NH⁷⁺ at a bond length of 0.4: bounding the electron's mean position along the axis from both sides by a moment bootstrap

An electron moves around two fixed nuclei on the z axis: A, of charge 7, at z = −0.2, and B, of charge 1, at z = 0.2. Its distances are a from A and b from B. E is the ground-state energy. In atomic units, without the constant Coulomb energy between A and B,
  H = −∇²/2 + V, with V = −7/a − 1/b.
Take it as known from a trial state that E ≤ −26.9984. The trial state's other means are not bounds, however. The task is to bound the electron's mean position along the axis in the exact state, without a basis set.

Use the prolate spheroidal coordinates λ = 5(a + b)/2 and μ = 5(a − b)/2, and let p = λ² − μ², so that λ ≥ 1, −1 ≤ μ ≤ 1 and V = 30μ/p − 40λ/p. The lowest state is unique and has no nodes, so it is a function of λ and μ. With Δ = ∇²,
  |∇λ|² = 25(λ² − 1)/p, |∇μ|² = 25(1 − μ²)/p, ∇λ·∇μ = 0, Δλ = 50λ/p, Δμ = −50μ/p.
The quantity to bound is the mean of O = λμ/5. In the trial state, which comes from a large variational calculation, this mean is about −0.190 (computed).

Let ψ be the lowest state, ⟨X⟩ the mean of X with weight |ψ|², and g = ∇ ln ψ. For any function f, ⟨f(H − E)⟩ = 0, which after integrating by parts reads
  ⟨f|g|²/2 + f(V − E) − Δf/4⟩ = 0.
For any vector field Y, integrating by parts gives
  ⟨Y·g + div Y/2⟩ = 0,
where div(h∇v) = ∇h·∇v + hΔv. Here Y and ∇f must stay bounded near the charges, have no jumps, and grow at most like a power, so that no boundary term is left. The bootstrap keeps a few of these identities, forgets that they come from a wave function, and allows any probability distribution of the configuration and of g that satisfies them. The bound is the most extreme mean of any allowed distribution. An identity that this distribution already satisfies can't improve it alone. One that it violates may not either, if other distributions tie with it. To prove a bound, add the identities with multipliers, so that f and Y become sums. Completing the square in g gives
  ⟨f(V − E) − Δf/4 + div Y/2 − |Y|²/(2f)⟩ ≤ 0, provided that f ≥ 0.
As f ≥ 0, this stays true with E raised to −26.9984. Call the function in these brackets U. Then if O + U ≥ C everywhere, ⟨O⟩ ≥ C, and if O − U ≤ C everywhere, ⟨O⟩ ≤ C. “Proved” means that this was verified rigorously for all configurations by Bernstein subdivision. Proved bounds are rounded outwards. Limits are for ε → 0⁺, and a vanishing probability can still add to a mean that is large there. The distributions are rounded, so they meet even the kept identities only to within about 3% of their terms.

Each round scans a list of 26 simple identities for single additions, taking each f with its matching Y. It also looks for groups, by adding all the identities up to some degree and, if they gain, dropping the least useful in turn. It sets aside additions that gain too little, are numerically doubtful, or would bring more than 6 new identities or 14 in all. Of the rest it keeps the one with the largest estimate of ln(old gap/new gap)/(n + 1), even if another has a better bound. Here n is the number of identities added, and the gap is to the trial state's mean of O. Any other additions shown are picked afterwards, and only if their bounds are worse and don't nearly tie. The tests on the distributions also come afterwards, and play no part in the choice.

First the lower bound. Start with (1) and (2):
  (1) f = 1: ⟨|g|²⟩/2 + 30⟨μ/p⟩ − 40⟨λ/p⟩ − E = 0.
  (2) Y = ∇λ: ⟨∇λ·g⟩ + 25⟨λ/p⟩ = 0.
No bound is found with these alone, so the search first adds (3):
  (3) f = λ: ⟨λ|g|²⟩/2 − 25⟨λ/p⟩/2 − 40⟨λ²/p⟩ + 30⟨λμ/p⟩ − E⟨λ⟩ = 0.
With f = 0.0075λ − 0.0067 and Y = 0.008∇λ, ⟨O⟩ ≥ −0.69 is proved.
The allowed distribution with the smallest ⟨O⟩ is about this one (computed), which no wave function has:
  probability 1 at λ = 1.11, μ = −1 (on the axis, 0.022 from A), with g = −4.92∇λ
  probability 2.3ε at λ = 1/ε + 1, μ = −1 (far away, on the axis, on the side of A), with g = 0

Round 1. Some of the candidate identities, tested on this distribution with E = −26.9984:
  (4) Y = λ∇μ: ⟨λ∇μ·g⟩ − 25⟨λμ/p⟩ = 0.
    Here the left side is 0 + 120 ≈ 120.
  (5) Y = λ²∇μ: ⟨λ²∇μ·g⟩ − 25⟨λ²μ/p⟩ = 0.
    Here the left side is 0 + 133 ≈ 133.
  (6) f = μ: ⟨μ|g|²⟩/2 + 25⟨μ/p⟩/2 − 40⟨λμ/p⟩ + 30⟨μ²/p⟩ − E⟨μ⟩ = 0.
    Here the left side is −303 − 54 + 191 + 129 − 27 ≈ −64.
  (7) Y = μ∇λ: ⟨μ∇λ·g⟩ + 25⟨λμ/p⟩ = 0.
    Here the left side is 123 − 120 ≈ 3.
  (8) Y = ∇μ: ⟨∇μ·g⟩ − 25⟨μ/p⟩ = 0.
    Here the left side is 0 + 108 ≈ 108.
Adding identities to those kept so far would give (computed):
  (4): ⟨O⟩ ≥ −0.33
  (5): ⟨O⟩ ≥ −0.31
  (6) and (7): ⟨O⟩ ≥ −0.66
  (8): ⟨O⟩ ≥ −0.48
  (7): no gain (meaning under about 1% of what is left to gain)
Keep (5). With f = 0.0077λ − 0.001 and Y = 0.016∇λ + 0.009λ²∇μ, ⟨O⟩ ≥ −0.32 is proved.

Round 2. Some of the candidate identities:
  (9) f = λμ²: ⟨λμ²|g|²⟩/2 − 25⟨λ/p⟩/2 + 25⟨λμ²/p⟩ − 40⟨λ²μ²/p⟩ + 30⟨λμ³/p⟩ − E⟨λμ²⟩ = 0.
  (10) Y = λμ²∇λ: ⟨λμ²∇λ·g⟩ + 75⟨λ²μ²/p⟩/2 − 25⟨μ²/p⟩/2 = 0.
  (11) Y = μ∇μ: ⟨μ∇μ·g⟩ + 25⟨1/p⟩/2 − 75⟨μ²/p⟩/2 = 0.
Adding identities to those kept so far would give (computed):
  (9) and (10): ⟨O⟩ ≥ −0.264
  (11): ⟨O⟩ ≥ −0.308
  (8): ⟨O⟩ ≥ −0.313
Keep (9) and (10). Leaving one of them out would give, for example (computed):
  (9) alone: ⟨O⟩ ≥ −0.294
  (10) alone: ⟨O⟩ ≥ −0.288
With f = −0.0038 + 0.0063λ + 0.003λμ² and Y = (0.006 + 0.006λμ²)∇λ + 0.0065λ²∇μ, ⟨O⟩ ≥ −0.267 is proved.

Round 3. Some of the candidate identities:
  (12) Y = μ²∇μ: ⟨μ²∇μ·g⟩ + 25⟨μ/p⟩ − 50⟨μ³/p⟩ = 0.
Adding identities to those kept so far would give (computed):
  (6) and (7): ⟨O⟩ ≥ −0.260
  (12): ⟨O⟩ ≥ −0.237
  (8): ⟨O⟩ ≥ −0.257
Keep (12). With f = −0.0018 + 0.0029λ + 0.0087λμ² and Y = (0.0053 + 0.01λμ²)∇λ + (0.003λ² + 0.007μ²)∇μ, ⟨O⟩ ≥ −0.239 is proved.

Round 4. Some of the candidate identities:
  (13) Y = λ∇λ: ⟨λ∇λ·g⟩ + 75⟨λ²/p⟩/2 − 25⟨1/p⟩/2 = 0.
Adding identities to those kept so far would give (computed):
  (4), (6), (7), (11) and (13): ⟨O⟩ ≥ −0.216
  (7): no gain
  (6) and (7): ⟨O⟩ ≥ −0.233
Keep (4), (6), (7), (11) and (13). Leaving one of them out would give, for example (computed):
  (4), (6), (7) and (11) alone: ⟨O⟩ ≥ −0.230
  (6), (7), (11) and (13) alone: ⟨O⟩ ≥ −0.227
With f = 0.00319 + 0.01523λ − 0.016μ + 0.0002λμ² and Y = (0.0173 + 0.02λ − 0.018μ − 0.0037λμ²)∇λ + (0.026λ − 0.024μ − 0.0018λ² − 0.0033μ²)∇μ, ⟨O⟩ ≥ −0.217 is proved.

Now the upper bound. Start with (1) and (2).
No bound is found with these alone, so the search first adds (3).
With f = 0.0084λ − 0.007 and Y = 0.01∇λ, ⟨O⟩ ≤ 0.34 is proved.

Round 1. Some of the candidate identities:
  (14) Y = λμ∇μ: ⟨λμ∇μ·g⟩ + 25⟨λ/p⟩/2 − 75⟨λμ²/p⟩/2 = 0.
Adding identities to those kept so far would give (computed):
  (4): no gain
  (14): ⟨O⟩ ≤ 0.07
  (8): no gain
  (7): ⟨O⟩ ≤ 0.31
Keep (14). With f = 0.008 + 0.008λ and Y = 0.03∇λ − 0.02λμ∇μ, ⟨O⟩ ≤ 0.08 is proved.
The allowed distribution with the largest ⟨O⟩ is about this one (computed), which no wave function has:
  probability 0.67 at λ = 1.85, μ = 0.53 (0.26 from B), with g = −1.32∇λ + 0.86∇μ
  probability 0.33 at λ = 1.16, μ = −0.83 (0.066 from A), with g = −1.74∇λ − 1.11∇μ

Round 2. Some of the candidate identities, tested on this distribution with E = −26.9984:
  (13) as above.
    Here the left side is −40.3 + 52.7 − 8.9 ≈ 3.5.
  (15) f = λμ: ⟨λμ|g|²⟩/2 + 30⟨λμ²/p⟩ − 40⟨λ²μ/p⟩ − E⟨λμ⟩ = 0.
    Here the left side is 3.8 + 15.4 + 7.0 + 9.2 ≈ 35.4.
  (16) Y = λμ∇λ: ⟨λμ∇λ·g⟩ + 75⟨λ²μ/p⟩/2 − 25⟨μ/p⟩/2 = 0.
    Here the left side is −9.44 − 6.54 + 3.80 ≈ −12.18.
  (8) as above.
    Here the left side is −1.04 + 7.60 ≈ 6.56.
Adding identities to those kept so far would give (computed):
  (13): ⟨O⟩ ≤ 0.034
  (15) and (16): ⟨O⟩ ≤ −0.058
  (16): ⟨O⟩ ≤ 0.029
  (8): ⟨O⟩ ≤ 0.026
Keep (15) and (16). With f = 0.011 + 0.0043λ + 0.004λμ and Y = (0.022 − 0.002λμ)∇λ − 0.01λμ∇μ, ⟨O⟩ ≤ −0.054 is proved.

Round 3. Adding identities to those kept so far would give (computed):
  (4): ⟨O⟩ ≤ −0.084
  (11): ⟨O⟩ ≤ −0.060
  (4) and (13): ⟨O⟩ ≤ −0.126
  (7): no gain
  (6) and (7): ⟨O⟩ ≤ −0.061
  (13): ⟨O⟩ ≤ −0.082
Keep (4) and (13). With f = 0.0079 + 0.0148λ + 0.0107λμ and Y = (0.015 + 0.02λ + 0.01λμ)∇λ + (0.02λ + 0.003λμ)∇μ, ⟨O⟩ ≤ −0.124 is proved.
The allowed distribution with the largest ⟨O⟩ is about this one (computed), which no wave function has:
  probability 0.821 at λ = 1.26, μ = −0.73 (0.11 from A), with g = −1.86∇λ − 1.34∇μ
  probability 0.16 at λ = 1.78, μ = 1 (on the axis, 0.16 from B), with g = −1.28∇λ − 0.768∇μ
  probability 0.019 at λ = 8, μ = −1 (on the axis, 1.4 from A), with g = −2.33∇λ − 3.34∇μ

Round 4. Some of the candidate identities, tested on this distribution with E = −26.9984:
  (11) as above.
    Here the left side is 8.9 + 10.7 − 18.3 ≈ 1.3.
  (5) as above.
    Here the left side is −19.3 + 17.2 ≈ −2.1.
  (8) as above.
    Here the left side is −12.2 + 12.4 ≈ 0.2.
  (17) Y = λμ²∇μ: ⟨λμ²∇μ·g⟩ + 25⟨λμ/p⟩ − 50⟨λμ³/p⟩ = 0.
    Here the left side is −8.2 − 14.7 + 12.6 ≈ −10.3.
  (6) as above.
    Here the left side is −18.4 − 6.2 + 23.5 + 14.7 − 12.4 ≈ 1.2.
  (7) as above.
    Here the left side is 11.5 − 14.7 ≈ −3.2.
Adding identities to those kept so far would give (computed):
  (11): ⟨O⟩ ≤ −0.130
  (5): ⟨O⟩ ≤ −0.133
  (8): ⟨O⟩ ≤ −0.138
  (17): ⟨O⟩ ≤ −0.146
  (6) and (7): ⟨O⟩ ≤ −0.136
Keep (17). With f = 0.0071 + 0.0164λ + 0.0129λμ and Y = (0.0134 + 0.023λ + 0.014λμ)∇λ + (0.024λ + 0.006λμ − 0.0025λμ²)∇μ, ⟨O⟩ ≤ −0.145 is proved.

Together, −0.217 ≤ ⟨O⟩ ≤ −0.145.